Hydrogen in a spherical cavity: local-energy bounds

In atomic units, H = −½∇² − 1/r acts in the 3D continuum region r < 5, with ψ = 0 at r = 5. Bound E, the second level with ℓ = 0, from both sides. Levels are counted within that sector.

Bounds, including intermediate ones, are rounded outwards (lower ones down, upper ones up). Gaps and shortfalls come from the printed numbers.

Removing the wall at r = 5 lowers every level, to the Coulomb level n = 2, so E ≥ −1²/(2·2²) = −0.1250. A share 0.8 of the kinetic energy holds −1/r above its level n = 1, −0.5/0.8. The other 0.2 sees the empty cavity, whose second level exceeds 0.7895, so E ≥ 0.2·0.7895 − 0.5/0.8 = −0.4671. The tangent 1/r ≤ (1/8)/r² + 2 turns the empty cavity's Bessel order 1/2 into 0. That function's second positive zero exceeds 5.52, so E ≥ 5.52²/50 − 2 ≥ −1.391.

Put r = 5x and write the radial function as f(x). On 0 < x < 1,
  Hf = [−x f″ − 2f′ − 10f]/(50x).
The boundary condition is f(1) = 0. Any such f with one simple node and a bounded local energy e = Hf/f is the second eigenfunction of H − e, with eigenvalue 0, so E lies between the extremes of e. The node is put at x = 1/3. For e to stay finite, f needs f′(0) = −5f(0) (the cusp), f″(1) = −2f′(1) and f″(1/3) = −6f′(1/3).

The simplest choice is f = 51 − 255x + 350x² − 110x³ − 81x⁴ + 45x⁵ = (1 − x)(1 − 3x)(51 − 51x − 7x² + 15x³). Then e = (45 − 38x − 15x²)/(255 − 255x − 35x² + 75x³), which is least at x = 1 and greatest near x = 0.29, so −0.2 ≤ E ≤ 0.182.

Degree 6 allows:
  f = (1 − x)(1 − 3x)(23 − 23x − 6x² + 15x³ − 5x⁴) = 23 − 115x + 155x² − 30x³ − 83x⁴ + 65x⁵ − 15x⁶,
  f′ = −115 + 310x − 90x² − 332x³ + 325x⁴ − 90x⁵,
  f″ = 310 − 180x − 996x² + 1300x³ − 450x⁴,
  50x·Hf = 220x − 1190x² + 1960x³ − 1120x⁴ − 20x⁵ + 150x⁶,
  e = (22 − 31x + 6x² + 5x³)/(115 − 115x − 30x² + 75x³ − 25x⁴).
Expand both polynomials in x^j(1 − x)^(4 − j):
j | numerator | denominator | ratio
0 | 22 | 115 | 0.1913
1 | 57 | 345 | 0.1652
2 | 45 | 315 | 0.1429
3 | 12 | 130 | 0.0923
4 | 2 | 20 | 0.1000
The denominators are positive, so f has no other zero and e is a weighted mean of the ratios. Rows 3 and 0, rounded outwards, prove 0.0923 ≤ E ≤ 0.1914.

The next level in the sector is Δ ≈ 0.912 higher. Polynomials that share a numerical solution's node, near x = 0.3396, are fitted to flatten e about its energy. Checked exactly, they give:
degree | lower | upper | gap/Δ | seconds
7 | 0.14095 | 0.14163 | 7.5e-4 | 0.01
9 | 0.1412530 | 0.1412552 | 2.4e-6 | 0.02
11 | 0.1412542004 | 0.1412542069 | 7.1e-9 | 0.02

At E ≈ 0.1413 the eigenfunction's series begins 1 − 5x + 7.16x² − 3.02x³ − 1.02x⁴ + 1.05x⁵, and f/23 begins 1 − 5x + 6.74x² − 1.30x³ − 3.61x⁴ + 2.83x⁵. The printed f of degree 6 has ⟨r⟩ ≈ 2.728, against 2.737 for the eigenfunction (both uncertified). Its bounds are 0.11 Δ apart, while its mean energy is only 1.5e-4 Δ above E (from unrounded values). With the node held at 1/3, the fit of degree 11 gives only 0.125 ≤ E ≤ 0.187, a gap of 0.068 Δ. The comparison bounds fall short of the best upper bound by 0.29 Δ (free atom), 0.67 Δ (shared kinetic energy) and 1.7 Δ (inverse-square tangent).

Local-energy bounds on the lowest level at four values of ℓ:
ℓ | lower | upper
0 | −0.49642 | −0.49641
1 | 0.00759 | 0.00760
2 | 0.32911 | 0.32912
3 | 0.66945 | 0.66946
So E lies above the lowest levels of ℓ = 0 and 1, and below every level of ℓ = 2 and 3.